Casimir bounds for Ni₈Fe as a 9-site fragment of the face-centred cubic lattice

Sites 1…8 are Ni²⁺ (s = 1); site 9 is Fe³⁺ (s = 5/2). H = Σ J Sᵢ·Sⱼ over 14 bonds (model values, cm⁻¹):
J = 10 on 1–3, 1–4, 1–5, 2–5, 2–6, 2–7, 3–4, 4–5, 4–8, 5–6, 5–8, 5–9, 6–7, 6–8
Bound E₀, the lowest of its 39,366 energies, by splitting H into solvable pieces.

Bounds are rounded outwards (lower ones down, upper ones up). Gaps, the slack and its shares come from the printed numbers.

If H is a sum of pieces, E₀ is at least the sum of their lowest eigenvalues. S(A) sums the spins on the sites A, so S(A)² = Σ s(s+1) + 2Σ Sᵢ·Sⱼ. Two such spins of sizes a and b, coupled to c (written a ⊗ b → c), have S(A)·S(B) = [c(c+1) − a(a+1) − b(b+1)]/2. Images are under (1 2)(3 7)(4 6).

Minimizing each bond, E₀ ≥ −13×10×1×(1 + 1) − 10×1×(5/2 + 1) = −295. That would need S₅·S(1,2,4,6,8,9) = −5×2 − 3.5 = −13.5, below its minimum −8.5.

A star is a site with some of its neighbours. A linear program shares the couplings among stars:
  5 S₅·S(1,4,6,8,9) ≥ −5×1×(13/2 + 1) = −37.5; likewise S₅·S(2,4,6,8,9)
  5 S₁·S(3,4,5) ≥ −5×1×(3 + 1) = −20; likewise S₂·S(5,6,7)
  5 S₄·S(1,3,8) ≥ −5×1×(3 + 1) = −20; likewise S₆·S(2,7,8)
  5 S₃·S(1,4) ≥ −5×1×(2 + 1) = −15; likewise S₇·S(2,6)
  5 S₈·S(4,6) ≥ −5×1×(2 + 1) = −15
Pairs in several pieces get their full J: 2×5 = 10 on 1–3, 1–4, 1–5, 3–4, 4–5, 4–8, 5–8, 5–9 (and pairs equivalent by symmetry). So E₀ ≥ −2×37.5 − 2×20 − 2×20 − 2×15 − 15 = −200. No weights do better: ⟨Sᵢ·Sⱼ⟩ = −1.75 on 1–3, 2–7; −1.25 on 1–4, 2–6, 3–4, 6–7; −1 on 1–5, 2–5, 4–5, 5–6, 5–8; −1.5 on 4–8, 6–8; −3.5 on 5–9 obeys all such inequalities at this energy. But it makes S(1,3,4)² = 6 + 2×(−1.75 − 2×1.25) = −2.5, below its minimum 0.

Adding triangles:
  5 S₅·S(1,2,4,9) ≥ −5×1×(11/2 + 1) = −32.5; likewise S₅·S(1,2,6,9)
  5 S(1,3,4)² ≥ 0; likewise S(2,6,7)²
  2.5 S(4,5,8)² ≥ 0; likewise S(5,6,8)²
  5 S₈·S(4,6) ≥ −5×1×(2 + 1) = −15
Pairs in several pieces get their full J: 2×5 = 10 on 1–5, 4–5, 4–8, 5–8, 5–9 (and pairs equivalent by symmetry). Subtract the squares' s(s+1) terms, 45×2 = 90. So E₀ ≥ −2×32.5 − 15 − 90 = −170. Bicliques such as S(1,4)·S(3,5) gain nothing.

S(A)², S(B)² and S(A)·S(B) commute, so mixed pieces are solvable too, bonded or not:
  10 S₅·S(1,2,4,6,8,9) + 0.9 S(1,2,4,6,8,9)² is least at 1 ⊗ 11/2 → 9/2: 10×(−6.5) + 0.9×35.75 = −32.825
  −1.8 S₉·S(1,2,4,6,8) + 0.7 S(1,2,4,6,8)² is least at 5/2 ⊗ 3 → 11/2: −1.8×7.5 + 0.7×12 = −5.1
  −1.6 S₁·S(2,6,8) + 0.4 S(2,6,8)² is least at 1 ⊗ 2 → 3: −1.6×2 + 0.4×6 = −0.8 [2 images]
  1.2 S(1,8)·S(3,4) + 0.2 S(1,8)² + 1.2 S(3,4)² is least at 2 ⊗ 1 → 1: 1.2×(−3) + 0.2×6 + 1.2×2 = 0 [2 images]
  2 S₄·S(1,3,8) + 0.5 S(1,3,8)² is least at 1 ⊗ 2 → 1: 2×(−3) + 0.5×6 = −3 [2 images]
  −1.6 S₁·S(6,8) + 0.8 S(6,8)² is least at 1 ⊗ 1 → 2: −1.6×1 + 0.8×2 = 0 [2 images]
  5.6 S₃·S(1,4) + 1.4 S(1,4)² is least at 1 ⊗ 2 → 1: 5.6×(−3) + 1.4×6 = −8.4 [2 images]
  −2.2 S₈·S(1,3) + 1.1 S(1,3)² is least at 1 ⊗ 1 → 2: −2.2×1 + 1.1×2 = 0 [2 images]
  1.2 S₈·S(4,6) − 1.6 S(4,6)² is least at 1 ⊗ 2 → 1: 1.2×(−3) − 1.6×6 = −13.2
Pairs in several pieces get their full J: 1.8 + 1.4 − 2×1.6 = 0 on 1–2, 1–6; 5.6 + 2.2 + 1.2 + 1 = 10 on 1–3; 2.8 + 2 + 1.8 + 1.4 + 1.2 + 0.8 = 10 on 1–4; 1.8 + 1.4 + 1 + 0.8 + 0.4 − 2×1.6 − 2.2 = 0 on 1–8; 1.8 − 1.8 = 0 on 1–9, 4–9, 8–9; 5.6 + 2.4 + 2 = 10 on 3–4; 1.2 + 1 − 2.2 = 0 on 3–8; 1.8 + 1.4 − 3.2 = 0 on 4–6; 2 + 1.8 + 1.6 + 1.4 + 2×1.2 + 0.8 = 10 on 4–8 (and pairs equivalent by symmetry). Subtract the squares' s(s+1) terms, 29×2 + 0.9×8.75 = 65.875. So E₀ ≥ −32.825 − 5.1 − 2×0.8 − 2×3 − 2×8.4 − 13.2 − 65.875 = −141.4.

Any state's mean energy bounds E₀ from above. A collinear state with 3, 5, 7, 8 down frustrates 1–4, 2–6, 5–8 and gives −25 − 10×10 + 3×10 = −95. In a coupled state Sᵢ acts as gᵢS(A) (projection theorem), with g = 1 at first. Joining A to B adds the energy K times the product S(A)·S(B), where K = Σ J gᵢgⱼ over the bonds between them:
  Align S(1,9) to 7/2: g = 2/7 for s = 1 and 5/7 for s = 5/2.
  Align S(3,5) to 2: g = 1/2.
  Align S(4,6) to 2: g = 1/2.
  S(4,6) with S₈, 2 ⊗ 1 → 1: product (2 − 6 − 2)/2 = −3, K = 2×10×(1/2) = 10, energy −30; g scales by (6 − 3)/2 = 3/2 and −1/2.
  S₂ with S(4,6,8), 1 ⊗ 1 → 2: product (6 − 2 − 2)/2 = 1, K = 10×(3/4) = 7.5, energy 7.5; g scales by 1/2 and 1/2.
  S(2,4,6,8) with S₇, 2 ⊗ 1 → 1: product (2 − 6 − 2)/2 = −3, K = 10×(1/2) + 10×(3/8) = 8.75, energy −26.25; g scales by (6 − 3)/2 = 3/2 and −1/2.
  S(1,9) with S(2,4,6,7,8), 7/2 ⊗ 1 → 9/2: product (24.75 − 15.75 − 2)/2 = 3.5, K = 10×(2/7)×(9/16) = 45/28, energy 5.625; g scales by (15.75 + 3.5)/24.75 = 7/9 and 2/9.
  S(1,2,4,6,7,8,9) with S(3,5), 9/2 ⊗ 2 → 5/2: product (8.75 − 24.75 − 6)/2 = −11, K = 2×10×(2/9)×(1/2) + 10×(1/6)×(1/2) + 3×10×(1/8)×(1/2) + 10×(−1/12)×(1/2) + 10×(1/2)×(5/9) = 175/24, energy −1925/24.
So E₀ ≤ −30 + 7.5 − 26.25 + 5.625 − 1925/24 = −370/3, with S = 5/2.

method | certified E₀ | relative gap to −131.68
14 bonds | ≥ −295.00 | 124%
+ 93 stars | ≥ −200.00 | 52%
+ 6 triangles | ≥ −170.00 | 29%
+ 5 bicliques | ≥ −170.00 | 29%
15 pieces as above | ≥ −141.40 | 7.4%
best mixed pieces found (0.2 s) | ≥ −140.97 | 7.1%
SDP, ⟨O†O⟩ ≥ 0 for O linear in the spins (21 moments, <0.1 s) | ≥ −188.42 | 43%
SDP, O quadratic (372 moments, 0.2 s) | ≥ −134.45 | 2.1%
collinear | ≤ −95.00 | 28%
coupled | ≤ −123.33 | 6.3%
diagonalization (blocks ≤ 1071, 1 s) | −131.69 to −131.68 | 0

Uncertified ⟨Sᵢ·Sⱼ⟩, averaged over images, in the ground state (coupled state in brackets): −1.36 (−1.36) on 1–3, 0.34 (0.66) on 1–4, −1.07 (−1.07) on 1–5, −1.11 (−0.91) on 3–4, −0.58 (−0.69) on 4–5, −1.39 (−1.50) on 4–8, 0.17 (0.46) on 5–8, −3.00 (−3.06) on 5–9. The last split's slack, −131.68 + 141.4 = 9.72, divides among its pieces by how far their means in that state (from unrounded correlations) exceed their minima:
piece | mean | minimum | share with images
5.6 S₃·S(1,4) + 1.4 S(1,4)² | −7.3 | −8.4 | 23%
2 S₄·S(1,3,8) + 0.5 S(1,3,8)² | −2.21 | −3 | 16%
−1.6 S₁·S(2,6,8) + 0.4 S(2,6,8)² | −0.19 | −0.8 | 13%
−1.8 S₉·S(1,2,4,6,8) + 0.7 S(1,2,4,6,8)² | −3.9 | −5.1 | 12%
1.2 S(1,8)·S(3,4) + 0.2 S(1,8)² + 1.2 S(3,4)² | 0.55 | 0 | 11%
−1.6 S₁·S(6,8) + 0.8 S(6,8)² | 0.39 | 0 | 8%
−2.2 S₈·S(1,3) + 1.1 S(1,3)² | 0.37 | 0 | 8%
1.2 S₈·S(4,6) − 1.6 S(4,6)² | −12.50 | −13.2 | 7%
10 S₅·S(1,2,4,6,8,9) + 0.9 S(1,2,4,6,8,9)² | −32.59 | −32.825 | 2%

Diagonalization finds S = 5/2 for the ground state. It puts other total spins, led by 3/2, above −127.22, so at least 4.46 cm⁻¹ higher.